The best order of 8 unequal inverse-square repellers in a linear harmonic trap

8 classical particles move on the x axis: 3 of kind A (charge q = 1, trap energy 1.5x²), 4 of kind B (charge q = 2, trap energy x²) and 1 of kind C (charge q = 3, trap energy 2x²). A pair at distance r adds qq′/r². Find the order in the ground state, and enclose its energy E₀.

Bounds, including the cost of other orders, are rounded outwards (lower ones down, upper ones up), and the closest rival's energy down and its slack up. Percentages come from the printed bounds.

Clusters first. Write each trap energy as kx²/2. The k total 21, so Lagrange's identity bounds the trap energy below by Σ_pairs kk′r²/42, and each pair can be minimized alone.
pair | number | energy | best r | minimum
AA | 3 | (3/14)r² + 1/r² | 1.47 | 0.9258
AB | 12 | (1/7)r² + 2/r² | 1.934 | 1.0690
AC | 3 | (2/7)r² + 3/r² | 1.8 | 1.8516
BB | 6 | (2/21)r² + 4/r² | 2.546 | 1.2344
BC | 4 | (4/21)r² + 6/r² | 2.369 | 2.1381
So E₀ ≥ 37.11. The sum of a triple's three such pair energies has the minimum (certified as below) AAA 3.402 (×1), AAB 3.523 (×12), AAC 5.432 (×3), BAB 3.651 (×18), BAC 5.562 (×12), BBB 4.536 (×4), BCB 6.294 (×6). Each pair lies in 6 triples, and dividing the total by 6 gives E₀ ≥ 41.72. The 70 clusters of 4, divided by 15, give 47.00. The 56 clusters of 5, divided by 20, give 52.08.

In a fixed order each pair energy is convex in x′ − x, so it lies above its tangent at trial positions, a constant force 2qq′/r³. The particles then decouple. With G the net force on one from the others, minimizing kx²/2 − Gx gives E ≥ E_trial − Σ (kx − G)²/(2k) for that whole order. Take BBAAACBB at −3.11, −1.95, −1.104, −0.487, 0.116, 0.963, 2.094, 3.252. For each later particle, a row gives the distance, the pair energy and the force on that particle.
B₁ | 1.16, 2.97265, 5.1253 | 2.006, 0.49701, 0.4955 | 2.623, 0.29069, 0.2216 | 3.226, 0.19218, 0.1191 | 4.073, 0.36168, 0.1776 | 5.204, 0.1477, 0.0568 | 6.362, 0.09883, 0.0311
B₂ | 0.846, 2.7944, 6.6062 | 1.463, 0.93442, 1.2774 | 2.066, 0.46856, 0.4536 | 2.913, 0.70708, 0.4855 | 4.044, 0.24459, 0.121 | 5.202, 0.14782, 0.0568
A₃ | 0.617, 2.62682, 8.5148 | 1.22, 0.67186, 1.1014 | 2.067, 0.70217, 0.6794 | 3.198, 0.19556, 0.1223 | 4.356, 0.1054, 0.0484
A₄ | 0.603, 2.75021, 9.1217 | 1.45, 1.42687, 1.9681 | 2.581, 0.30023, 0.2326 | 3.739, 0.14306, 0.0765
A₅ | 0.847, 4.18172, 9.8742 | 1.978, 0.51118, 0.5169 | 3.136, 0.20337, 0.1297
C₆ | 1.131, 4.69057, 8.2946 | 2.289, 1.14514, 1.0006
B₇ | 1.158, 2.98293, 5.1519
particle | G | kx | slack
B₁ | −6.227 | −6.22 | 1.2×10⁻⁵
B₂ | −3.8752 | −3.9 | 0.00015
A₃ | −3.3646 | −3.312 | 0.00046
A₄ | −1.3851 | −1.461 | 0.00096
A₅ | 0.275 | 0.348 | 0.00089
C₆ | 3.8896 | 3.852 | 0.00018
B₇ | 4.1923 | 4.188 | 4.6×10⁻⁶
B₈ | 6.495 | 6.504 | 2.0×10⁻⁵
The rows' pair energies sum to 4.56074 + 5.29687 + 4.30181 + 4.62037 + 4.89627 + 5.83571 + 2.98293, and the trap adds 32.49384. The minimum for BBAAACBB is therefore in [64.9858, 64.9886].

trial for BBAAACBB | lower | upper | gap/E₀
equal spacing 0.9 from −3.15, matched to the equilibrium | −11 | 72 | 128%
equilibrium rounded to 0.1 | 61.8 | 65.2 | 5.2%
equilibrium rounded to 0.01 | 64.78 | 65.00 | 0.34%
equilibrium rounded to 0.001 | 64.9858 | 64.9886 | 0.0043%
Measured from the final upper bound, the cluster bounds leave 43%, 36%, 28% and 20%.

The closest rival, BBAACABB, taken at −3.14, −1.99, −1.14, −0.51, 0.32, 1.17, 2.03, 3.19, has the unbalanced forces −0.129, 0.212, 0.17, −0.256, −0.273, 0.247, 0.054, −0.044, so it can't go below its energy less its slack, 65.473 − 0.052 = 65.421. Certifying all 140 orders (up to reflection) at their equilibria, in interval arithmetic, took 0.3 s. The table has the lowest 14 and the highest two.
rank | order | spacings | E, at least
1 | BBAAACBB | 1.16, 0.85, 0.62, 0.60, 0.85, 1.13, 1.16 | 64.9884
2 | BBAACABB | 1.16, 0.85, 0.62, 0.83, 0.86, 0.86, 1.16 | 65.471
3 | BBBAAACB | 1.14, 0.98, 0.76, 0.60, 0.61, 0.90, 1.33 | 65.871
4 | BBAAABCB | 1.16, 0.84, 0.61, 0.59, 0.74, 1.04, 1.31 | 67.01
5 | BBABAACB | 1.15, 0.84, 0.74, 0.73, 0.60, 0.89, 1.33 | 67.12
6 | BACAABBB | 1.04, 0.90, 0.84, 0.60, 0.77, 0.98, 1.14 | 67.28
7 | BBAABACB | 1.15, 0.84, 0.61, 0.72, 0.73, 0.89, 1.32 | 67.47
8 | BABAACBB | 1.01, 0.77, 0.75, 0.60, 0.84, 1.13, 1.15 | 67.54
9 | BAACABBB | 1.02, 0.66, 0.83, 0.83, 0.78, 0.98, 1.13 | 68.05
10 | BABACABB | 1.01, 0.77, 0.76, 0.83, 0.85, 0.86, 1.15 | 68.14
11 | BAAACBBB | 1.02, 0.65, 0.61, 0.82, 1.04, 0.98, 1.13 | 68.37
12 | BABCAABB | 1.01, 0.77, 1.02, 0.82, 0.62, 0.84, 1.15 | 68.41
13 | BACABABB | 1.03, 0.89, 0.84, 0.73, 0.74, 0.84, 1.14 | 68.64
14 | BAABACBB | 1.01, 0.65, 0.72, 0.73, 0.85, 1.12, 1.15 | 68.92
139 | AABBBCBA | 0.68, 0.71, 0.85, 0.85, 0.96, 1.04, 0.80 | 86.69
140 | AABBBBCA | 0.68, 0.71, 0.84, 0.84, 0.85, 0.98, 0.91 | 88.53
The first equilibrium's energy is at most 64.9885. So 64.9884 ≤ E₀ ≤ 64.9885, and the ground state is BBAAACBB. Any inequivalent order costs at least 0.48 more, about 0.74% of E₀.